A strict-correlation bound on the ground state of four electrons hopping on 9 sites of a body-centred cubic lattice

A finite lattice model has four spin-polarized electrons, at most one per site. With coordinates in units of 1/√3, the sites are A (1,1,0), B (3,3,0), C (2,0,1), D (0,2,1), E (2,2,1), F (1,1,2), G (3,1,2), H (0,2,3), J (2,2,3). The Coulomb pair energy 120/r is rounded to w = 120, 104, 73, 63, 60, 48 at squared distances r² = 1, 4/3, 8/3, 11/3, 4, 19/3. A neutralizing background, −(4/9)Σ_j w_ij, gives the rounded site energies v = A −327, B −250, C −326, D −320, E −384, F −386, G −327, H −282, J −320. With n_i counting the particles on site i, the Hamiltonian is Ĥ = T + Σ v_i n_i + W, where W is the total repulsion and T hops with amplitude −t = −30 along the bonds AC, AD, AE, BE, CF, CG, DF, EF, EG, FH, FJ, GJ. E₀ is its lowest eigenvalue.

Bounds are rounded outwards (lower ones down, upper ones up). Gaps come from the printed numbers.

The pair energies are
   B   C   D   E   F   G   H   J
A 73 120 120 120 104  73  63  63
B     63  63 120  60  73  48  63
C         73 104 120 120  60  73
D            104 120  63 104  73
E                120 120  73 104
F                    104 120 120
G                         63 120
H                            104

Upper bounds. Without hopping, the best configuration (list of occupied sites) is CDEJ, with repulsion 73 + 104 + 73 + 104 + 73 + 104 = 531 and site energy −1350, so E₀ ≤ −819. A trial vector from diagonalizing 126 states gives E₀ ≤ −946.97, with ⟨n⟩ = A 0.54, B 0.50, C 0.32, D 0.36, E 0.50, F 0.51, G 0.54, H 0.37, J 0.36. Gaps are relative to the 127.97 that hopping gains.

Lower bounds. For any potential u, Ĥ = (T + Σ (v_i + u_i) n_i) + (W − Σ u_i n_i). The first part describes free fermions, and is at least the sum of its lowest filled levels, which are rounded down here. The second is classical, and is at least its minimum over the 126 configurations.
1. Take u = 0. The filled levels sum to −450.03 − 383.44 − 353.71 − 351.88 = −1539.06. The classical minimum is 393, at ABGH. So E₀ ≥ −1146.06 (gap 156%).
2. Take u = −v, which leaves bare hopping. The filled levels sum to −92.87 − 30.00 − 30.00 − 19.39 = −172.26. The classical minimum is 531 − 1350 = −819, at CDEJ. So E₀ ≥ −991.26 (gap 35%).
3. Take the mean field of the trial occupations, Σ_{j≠i} w_ij ⟨n_j⟩, rounded and shifted: u = (64, 0, 96, 79, 133, 119, 64, 31, 79). The filled levels sum to −347.08 − 286.25 − 283.96 − 268.93 = −1186.22. The classical minimum is 531 − 387 = 144, at CDEJ. So E₀ ≥ −1042.22 (gap 74%).
4. Maximize over u, which is Kohn–Sham theory with the strictly correlated functional, and round: u = (62, 0, 67, 58, 126, 141, 62, 40, 58). The filled levels sum to −350.37 − 293.54 − 282.84 − 273.75 = −1200.50. The classical minimum is 487 − 265 = 222, at ABFG (tied with ABFJ, AEGH, AFGH, BDFG and CDEJ). So E₀ ≥ −978.50 (gap 25%).

Before u is rounded, mixtures of the free ground states and of the classical minima share one density, A 0.53, B 0.42, C 0.43, D 0.43, E 0.55, F 0.46, G 0.53, H 0.20, J 0.43 (uncertified; rounding makes them total 3.98). The determinant of the filled levels is itself a trial state, with energy at most −936.7. The gap of 31.53 has two sources: the trial vector lies 7.34 above step 4's sum of levels and 24.19 above its classical minimum. Eight of the vector's likeliest configurations are
configuration | repulsion W | Σu | W − Σu above its minimum | probability
ABFG | 73 + 104 + 73 + 60 + 73 + 104 = 487 | 265 | 0 | 0.096
AEFG | 120 + 104 + 73 + 120 + 120 + 104 = 641 | 391 | 28 | 0.058
AEGH | 120 + 73 + 63 + 120 + 73 + 63 = 512 | 290 | 0 | 0.053
ABGH | 73 + 73 + 63 + 73 + 48 + 63 = 393 | 164 | 7 | 0.050
ABFJ | 73 + 104 + 63 + 60 + 63 + 120 = 483 | 261 | 0 | 0.040
BDFG | 63 + 60 + 73 + 120 + 63 + 104 = 483 | 261 | 0 | 0.040
AEFJ | 120 + 104 + 63 + 120 + 104 + 120 = 631 | 387 | 22 | 0.031
DEFG | 104 + 120 + 63 + 120 + 120 + 104 = 631 | 387 | 22 | 0.031

Changing the hopping, with u optimized anew and each gap relative to that hopping's gain:
t | E₀ ≥, with u = 0 | E₀ ≥, best u | E₀ ≤ | gap
2 | −1034.5 | −824.85 | −820.18 | 396%
8 | −1052.7 | −855.77 | −834.61 | 136%
20 | −1100.5 | −922.31 | −891.98 | 42%
30 | −1146.1 | −978.50 | −946.97 | 25%
80 | −1404.4 | −1263.97 | −1230.39 | 8.2%
200 | −2075.1 | −1952.43 | −1917.83 | 3.1%